Is the CCSD density matrix that of any state? CSe at 2.8 Å, (10e, 8o)

The bond is stretched from 1.67 to 2.8 Å. H is the Coulomb Hamiltonian of 10 electrons in the 8 natural orbitals of a ¹A₁ CASSCF/cc-pVDZ solution, with 15 inner orbitals (8 a₁, 1 a₂, 3 b₁, 3 b₂) kept full. This finite model is defined by its integrals in double precision, and its lower bounds say nothing about the continuum.

Orbitals (C2v labels; main atomic weights):
1 (a₁): Se 4sσ
2 (a₁): C 2sσ
3 (a₁): σ; Se 4p 68%, C 2p 31%
4 (b₁), 5 (b₂): π; Se 4p 80%, C 2p 20%
6 (b₁), 7 (b₂): π*; C 2p 80%, Se 4p 20%
8 (a₁): σ*; C 2p 68%, Se 4p 30%

The determinant Φ with occupations |22222000⟩ lies at −2437.2337 hartree. E is H's lowest singlet eigenvalue, in millihartree (mEh) from there, and −E will be called the correlation energy. Which positivity conditions do the CCSD moments break, and does that take the CCSD energy below E?

Energy bounds are rounded outwards (lower ones down, upper ones up), and the Hartree–Fock, MP2, CCSD and CCSD(T) energies towards E. The bounds' gaps, and the percentages that follow, come from the printed numbers.

⟨H⟩ is linear in the one- and two-electron density matrices (the moments), so its minimum under conditions that every state obeys is a lower bound, here certified in interval arithmetic. The minimizing moments are called the optimum. With annihilators a, occupations n = a†a and their total N, ⟨B†B⟩ ≥ 0 for any linear combination B of monomials aa (D), a†a† (Q) or a†a (G). For aaa (T1) or a†aa (T2), the three-electron terms cancel in ⟨B†B + BB†⟩ ≥ 0. The moments are spin-invariant, and obey the sum rules ⟨X(N − 10)⟩ = ⟨XS_z⟩ = 0 for X = 1 or a†a.

Full CI (328 ¹A₁ functions) gives a state Ψ with the leading weights |22222000⟩ 0.499, |22220020⟩ 0.057, |22202200⟩ 0.057, |22211110⟩ 0.057, |22221010⟩ 0.045, |22212100⟩ 0.045. Another singlet lies only about 24 mEh higher, so an optimum may resemble a mixture of states more than Ψ. Ψ proves E ≤ −295.94 and is numerically exact, so a lower bound's gap to that is its own slack. MP2, CCSD (iterated from the CISD amplitudes) and CCSD(T) are floating-point values for the same H, on the restricted Hartree–Fock solution that Φ relaxes to. Its HOMO–LUMO gap is 0.34 hartree. In mEh from Φ, it lies at −120.92, MP2 at −155.87, CCSD at −275.05 and CCSD(T) at −360.61. Counted from Hartree–Fock, as is usual, the correlation energy would be only 175.02 mEh, and the shares of −E below would be 1.7 times as large.

The CCSD moments are symmetrized matrix elements between its left (Λ) and right states. They obey the sum rules and give its energy, but since the two states differ, squares need not be positive. Like the optima, they are uncertified. In this selection, n with no arrow counts both spins, and S is an orbital's spin.
rounded mean of | Ψ | CCSD | DQG+T1+T2 | DQG
n₁ | 1.999 | 1.999 | 1.999 | 1.998
n₂ | 1.958 | 1.973 | 1.957 | 1.924
n₃ | 1.708 | 1.793 | 1.700 | 1.737
n₄, n₅ | 1.607 | 2.075 | 1.617 | 1.598
n₆, n₇ | 0.410 | −0.075 | 0.401 | 0.429
n₈ | 0.303 | 0.236 | 0.309 | 0.286
a†₈↑a†₈↓a₃↓a₃↑ | −0.191 | −0.239 | −0.205 | −0.229
a†₆↑a†₆↓a₄↓a₄↑ | −0.187 | 0.008 | −0.189 | −0.207
a†₆↑a†₆↓a₂↓a₂↑ | −0.066 | −0.082 | −0.068 | −0.084
S₄·S₆ | −0.093 | 0.053 | −0.089 | −0.063
S₃·S₈ | −0.054 | −0.041 | −0.055 | −0.054

An eigenvalue is the least value of a condition's mean square over B with coefficients of norm 1. For the CCSD moments:
condition | eigenvalue | its operator B
D | −0.15 | 0.65 a₆↓a₃↑ − 0.65 a₆↑a₃↓ + 0.22 a₈↓a₄↑ − 0.22 a₈↑a₄↓ − 0.13 a₄↓a₃↑ + …
Q | −0.15 | 0.65 a†₄↑a†₈↓ − 0.65 a†₄↓a†₈↑ + 0.23 a†₃↑a†₆↓ − 0.23 a†₃↓a†₆↑ + 0.13 a†₆↑a†₈↓ + …
G | −0.49 | 0.40 a†₄↑a₆↑ + 0.40 a†₄↓a₆↓ + 0.40 a†₅↑a₇↑ + 0.40 a†₅↓a₇↓ + 0.31 a†₃↑a₈↑ + …
T1 | −0.24 | 0.43 a₈↑a₆↑a₄↓ + 0.43 a₈↑a₇↑a₅↓ − 0.40 a₈↑a₆↓a₄↑ − 0.40 a₈↑a₇↓a₅↑ − 0.32 a₆↓a₆↑a₃↑ + …
T2 | −0.53 | 0.34 n₃↑a₈↑ − 0.32 a†₄↓a₆↓a₃↑ − 0.32 a†₅↓a₇↓a₃↑ − 0.31 a†₄↑a₆↑a₃↑ − 0.31 a†₅↑a₇↑a₃↑ + …

CCSD violates D, for example on orbitals 3 [σ] and 6 [π*]. For B = a₆↓a₃↑, B†B = n₃↑n₆↓ has the mean 0.154 in Ψ, but −0.070 in CCSD.

CCSD violates Q, for example on orbitals 4 [π] and 8 [σ*]. For B = a†₄↑a†₈↓, B†B = (1−n₄↑)(1−n₈↓) = 1 − n₄↑ − n₈↓ + n₄↑n₈↓ has the mean 0.146 in Ψ, but −0.074 in CCSD.

CCSD violates G, for example on orbitals 3 [σ] and 4 [π]. For B = a†₄↑a₃↓, B†B = n₃↓(1−n₄↑) = n₃↓ − n₃↓n₄↑ has the mean 0.138 in Ψ, but −0.081 in CCSD.

CCSD violates T1, for example on orbitals 3 [σ], 4 [π], 6, 7 [π*] and 8 [σ*]. Take B₁ = a₇↑a₆↑a₃↑ and B₂ = a₈↑a₇↑a₄↑ (braces are anticommutators).
rounded mean of | Ψ | CCSD
{B₁†, B₁} = n₃↑n₆↑n₇↑ + (1−n₃↑)(1−n₆↑)(1−n₇↑) = 1 − n₃↑ − n₆↑ − n₇↑ + n₃↑n₆↑ + n₃↑n₇↑ + n₆↑n₇↑ | 0.079 | 0.018
{B₂†, B₂} = n₄↑n₇↑n₈↑ + (1−n₄↑)(1−n₇↑)(1−n₈↑) | 0.127 | −0.008
{B₁†, B₂} = −[n₇↑ + (1−n₇↑)]a†₃↑a†₆↑a₈↑a₄↑ = −a†₃↑a†₆↑a₈↑a₄↑ | −0.079 | −0.112
The last column's −0.008 for B₂ is already impossible, and the cross term makes it worse. For B = B₁ + B₂, ⟨B†B + BB†⟩ = 0.018 − 0.008 − 2×0.112 = −0.214, against 0.048 in Ψ.

CCSD violates T2, for example on orbitals 3 [σ], 4, 5 [π], 7 [π*] and 8 [σ*]. Take B₁ = a†₅↓a₇↓a₄↑ and B₂ = a†₃↓a₈↓a₄↑.
rounded mean of | Ψ | CCSD
{B₁†, B₁} = n₄↑(1−n₅↓)n₇↓ + (1−n₄↑)n₅↓(1−n₇↓) = n₅↓ − n₄↑n₅↓ + n₄↑n₇↓ − n₅↓n₇↓ | 0.249 | −0.016
{B₂†, B₂} = (1−n₃↓)n₄↑n₈↓ + n₃↓(1−n₄↑)(1−n₈↓) | 0.214 | −0.030
{B₁†, B₂} = −[n₄↑ + (1−n₄↑)]a†₃↓a†₇↓a₈↓a₅↓ = −a†₃↓a†₇↓a₈↓a₅↓ | −0.079 | −0.112
The last column's −0.030 for B₂ is already impossible, and the cross term makes it worse. For B = B₁ + B₂, ⟨B†B + BB†⟩ = −0.016 − 0.030 − 2×0.112 = −0.270, against 0.305 in Ψ.

The lower bounds L are:
conditions | L | gap over −E | seconds
DQ | −1487.35 | 403% | 0.4
DQG | −318.10 | 7.5% | 0.2
DQG+T1 | −316.22 | 6.9% | 0.5
DQG+T1+T2 | −301.81 | 2.0% | 1.9
Each comes with an identity ⟨H⟩ − L = a sum of squares, which holds for any moments that obey the sum rules. Split by condition, the certificates found give, in mEh:
certificate | moments | D | Q | G | T1 | T2 | rounding | ⟨H⟩ − L
DQ | Ψ | 93.73 | 1097.67 | – | – | – | 0.01 | 1191.41
DQ | CCSD | 79.70 | 1132.60 | – | – | – | 0.00 | 1212.30
DQG | Ψ | 0.10 | 7.63 | 14.42 | – | – | 0.01 | 22.16
DQG | CCSD | 0.47 | 25.49 | 17.08 | – | – | 0.01 | 43.05
DQG+T1 | Ψ | 0.00 | 6.20 | 9.90 | 4.15 | – | 0.03 | 20.28
DQG+T1 | CCSD | 0.00 | 24.78 | 17.36 | −0.97 | – | 0.00 | 41.17
DQG+T1+T2 | Ψ | 0.07 | 0.63 | 0.00 | 0.00 | 5.16 | 0.01 | 5.87
DQG+T1+T2 | CCSD | 0.18 | 10.81 | 0.00 | 0.00 | 15.76 | 0.01 | 26.76

CCSD is at least 20.89 mEh above E (about 7.1% of −E), although no state has its moments. DQG already shows that CCSD(T) is below E, and DQG+T1+T2 puts it at least 58.80 mEh below (about 20% of −E). MP2 is at least 140.07 mEh above E (about 47% of −E).